The best order of 6 unequal line charges in a linear harmonic trap

6 classical particles move on the x axis: 2 of kind A (charge q = 1, trap energy 0.5x² − 0.1x), 3 of kind B (charge q = 3, trap energy 1.5x²) and 1 of kind C (charge q = 4, trap energy 2x² − 0.4x). A pair at distance r adds −qq′ ln r. Find the order in the ground state, and enclose its energy E₀.

Bounds, including the cost of other orders, are rounded outwards (lower ones down, upper ones up), and the closest rival's energy down and its slack up. Percentages come from the printed bounds.

In a fixed order each pair energy is convex in x′ − x, so it lies above its tangent at trial positions, a constant force qq′/r. The particles then decouple. With G the net force on one from the others and the linear term, minimizing kx²/2 − Gx, where k = q, gives E ≥ E_trial − Σ (kx − G)²/(2k) for that whole order. Take BBBCAA at −3.48, −1.63, 0.05, 1.97, 3.5, 4.41. For each later particle, a row gives the distance, the pair energy and the force on that particle.
B₁ | 1.85, −5.53667, 4.8649 | 3.53, −11.35168, 2.5496 | 5.45, −20.34739, 2.2018 | 6.98, −5.82915, 0.4298 | 7.89, −6.19679, 0.3802
B₂ | 1.68, −4.66914, 5.3571 | 3.6, −15.37121, 3.3333 | 5.13, −4.90532, 0.5848 | 6.04, −5.39521, 0.4967
B₃ | 1.92, −7.8279, 6.25 | 3.45, −3.71512, 0.8696 | 4.36, −4.41742, 0.6881
C₄ | 1.53, −1.70107, 2.6144 | 2.44, −3.56799, 1.6393
A₅ | 0.91, 0.09431, 1.0989
particle | G | kx | slack
B₁ | −10.4263 | −10.44 | 3.1×10⁻⁵
B₂ | −4.907 | −4.89 | 4.8×10⁻⁵
B₃ | 0.099 | 0.15 | 0.00043
C₄ | 7.9314 | 7.88 | 0.00033
A₅ | 3.4997 | 3.5 | 4.5×10⁻⁸
A₆ | 4.4032 | 4.41 | 2.3×10⁻⁵
The rows' pair energies sum to −49.26168 − 30.34088 − 15.96044 − 5.26906 + 0.09431, and the trap adds 44.18655. The minimum for BBBCAA is therefore in [−56.5521, −56.5511].

trial for BBBCAA | lower | upper | gap/(Σ_pairs qq′)
equal spacing 1.6 from −3.2, matched to the equilibrium | −59.3 | −55.1 | 4.7%
equilibrium rounded to 0.1 | −56.67 | −56.52 | 0.17%
equilibrium rounded to 0.01 | −56.55207 | −56.55119 | 0.00098%
equilibrium rounded to 0.001 | −56.5514315 | −56.5514268 | 5.2×10⁻⁶%
Here Σ_pairs qq′ = 90.

The closest rival, BBBACA, taken at −3.48, −1.64, 0.02, 1.19, 2.6, 4.32, has the unbalanced forces −0.023, −0.004, 0.02, 0.02, −0.034, 0.011, so it can't go below its energy less its slack, −56.317 − 0.001 = −56.318. Certifying all 60 orders at their equilibria, in interval arithmetic, took 0.07 s. The table has the lowest 14 and the highest two.
rank | order | spacings | E, at least
1 | BBBCAA | 1.85, 1.68, 1.93, 1.53, 0.91 | −56.5514284
2 | BBBACA | 1.84, 1.66, 1.17, 1.40, 1.73 | −56.318
3 | BBABCA | 1.83, 1.16, 1.12, 1.96, 1.73 | −56.109
4 | ABBBCA | 1.44, 1.74, 1.66, 1.97, 1.74 | −56.091
5 | BABBCA | 1.30, 1.17, 1.65, 1.97, 1.74 | −56.009
6 | BBCBAA | 1.86, 1.92, 1.90, 1.31, 0.90 | −55.983
7 | BBBAAC | 1.84, 1.65, 1.13, 0.69, 1.43 | −55.806
8 | BBCABA | 1.86, 1.92, 1.36, 1.20, 1.49 | −55.666
9 | BBABAC | 1.83, 1.15, 1.11, 1.18, 1.46 | −55.650
10 | ABBBAC | 1.44, 1.74, 1.64, 1.19, 1.47 | −55.639
11 | BBACBA | 1.84, 1.18, 1.35, 1.95, 1.51 | −55.634
12 | ABBCBA | 1.45, 1.75, 1.91, 1.96, 1.51 | −55.589
13 | BABBAC | 1.29, 1.17, 1.63, 1.19, 1.47 | −55.555
14 | BABCBA | 1.30, 1.18, 1.89, 1.96, 1.51 | −55.51
59 | CABABB | 1.44, 1.14, 1.12, 1.12, 1.82 | −52.88
60 | CAABBB | 1.41, 0.68, 1.08, 1.64, 1.83 | −52.69
The first equilibrium's energy is at most −56.5514283. So −56.5514284 ≤ E₀ ≤ −56.5514283, and the ground state is BBBCAA. Any other order costs at least 0.23 more, about 0.26% of Σ_pairs qq′.